Magnetization steps of spins 1 on an icosahedron

All 12 sites have spin s = 1. H = Σ J Sᵢ·Sⱼ over 30 bonds:
J = 1 on the path 1–2–…–12, 1–3, 1–6, 1–10, 1–12, 2–4, 2–9, 2–10, 3–5, 3–6, 4–8, 4–9, 5–7, 5–8, 6–12, 7–11, 7–12, 8–11, 9–11, 10–12
Bound the lowest energy E(S) of each total spin. With M the total Sᶻ, which M are provably the ground state's in H − hM?

Bounds on E(S) are rounded outwards (lower ones down, upper ones up), and the largest ε is rounded up. Gaps, steps and percentages come from the printed numbers.

The polarized state has E(12) = 30×1 = 30. A magnon Σ uᵢS⁻ᵢ lowers this by ε if εuᵢ = Σⱼ J sⱼ(uᵢ − uⱼ). Here Σⱼ J sⱼ is 5 on every site, which leads to ε(ε − 6)⁵(ε² − 10ε + 20)³ = 0. The largest ε is the top root of ε² − 10ε + 20, just under 7.2361 (3-fold). With each spin split into 2s spins 1/2, magnons are bosons whose hard cores and SᶻSᶻ repulsion (J > 0) only raise the energy, so E(12 − k) ≥ 30 − 7.2361k, and ε is the saturation field.

For S = 3, split H − 2.5M into solvable pieces and their symmetry images, whose minima add up to a lower bound. S(A) sums the spins on the sites A. M′ is a piece's own M:
  0.25 S(1,2,3)² − 0.5M′ is least at spin 0: 0.25×0 − 0.5×0 = 0 [20 images]
Bonds in several pieces get their full J: 2×0.5 = 1 on 1–2 (and bonds equivalent by symmetry). The pieces' fields total 5×0.5 = 2.5 on every site. Subtract the squares' s(s+1) terms, 30. The sum is −30, so at M = S, E(S) ≥ −30 + 2.5S.

A moment bound minimizes ⟨H⟩ requiring only ⟨O†O⟩ ≥ 0 for spin polynomials O of a given degree (at degree 3, scalars and vectors on connected sites), and that S² acts as S(S+1) in the moments used. From degree 2 it also uses two facts about a sector's lowest state: ⟨[H, Sᵢ·Sⱼ×Sₖ]⟩ = 0, and ⟨[O, [H, O]]⟩ ≥ 0 for O = Σ c Sᵢ·Sⱼ. At S = 3 the sizes are 3 (<0.1 s), 39 (<0.1 s) and 310 (0.6 s) moments. Certified bounds on E(S), with the pieces retuned for each S:
S | multiplets | magnons ≥ | pieces ≥ | degree 1 ≥ | degree 2 ≥ | degree 3 ≥ | trial ≤
11 | 11 | 22.763 | 22.500 | 12.965 | 22.392 | 22.732 | 22.764
10 | 66 | 15.527 | 15.000 | 6.332 | 15.433 | 15.816 | 16.035
9 | 274 | 8.291 | 7.500 | 0.302 | 9.099 | 9.502 | 9.869
8 | 869 | 1.055 | 0.000 | −5.125 | 3.392 | 3.782 | 4.337
7 | 2211 | −6.181 | −5.000 | −9.949 | −1.689 | −1.322 | −0.608
6 | 4642 | −13.417 | −10.000 | −14.170 | −6.145 | −5.800 | −4.932
5 | 8162 | −20.653 | −15.000 | −17.788 | −9.971 | −9.643 | −8.678
4 | 12,078 | −27.889 | −20.000 | −20.803 | −13.170 | −12.839 | −11.908
3 | 14,938 | −35.125 | −22.500 | −23.215 | −15.736 | −15.385 | −14.555
2 | 15,026 | −42.361 | −25.000 | −25.024 | −17.664 | −17.280 | −16.499
1 | 11,298 | −49.598 | −27.500 | −26.230 | −18.941 | −18.523 | −17.836
0 | 4213 | −56.834 | −30.000 | −26.833 | −19.568 | −19.086 | −18.560

Relative to the spectrum's width, about 30 + 18.56 = 48.56, the worst gaps to the trial energies are 79% for magnons (at S = 0), 24% for pieces (at S = 0), 20% for degree 1 (at S = 11), 2.7% for degree 2 (at S = 5) and 2.0% for degree 3 (at S = 5).

M = S is lowest wherever its trial energy − hS is below the lower bound − hS′ of every other spin S′. That proves these steps below saturation:
  M = 0 between h = 0 and −18.523 + 18.56 = 0.037
  M = 10 between h = 16.035 − 9.502 = 6.533 and 22.763 − 16.035 = 6.728
  M = 11 between h = 22.764 − 15.816 = 6.948 and 30 − 22.764 = 7.236
The widest of these, at 11/12 of the full M, spans 4.0% of the saturation field. The table leaves M = 1, 2, 3, 4, 5, 6, 7, 8 and 9 undecided.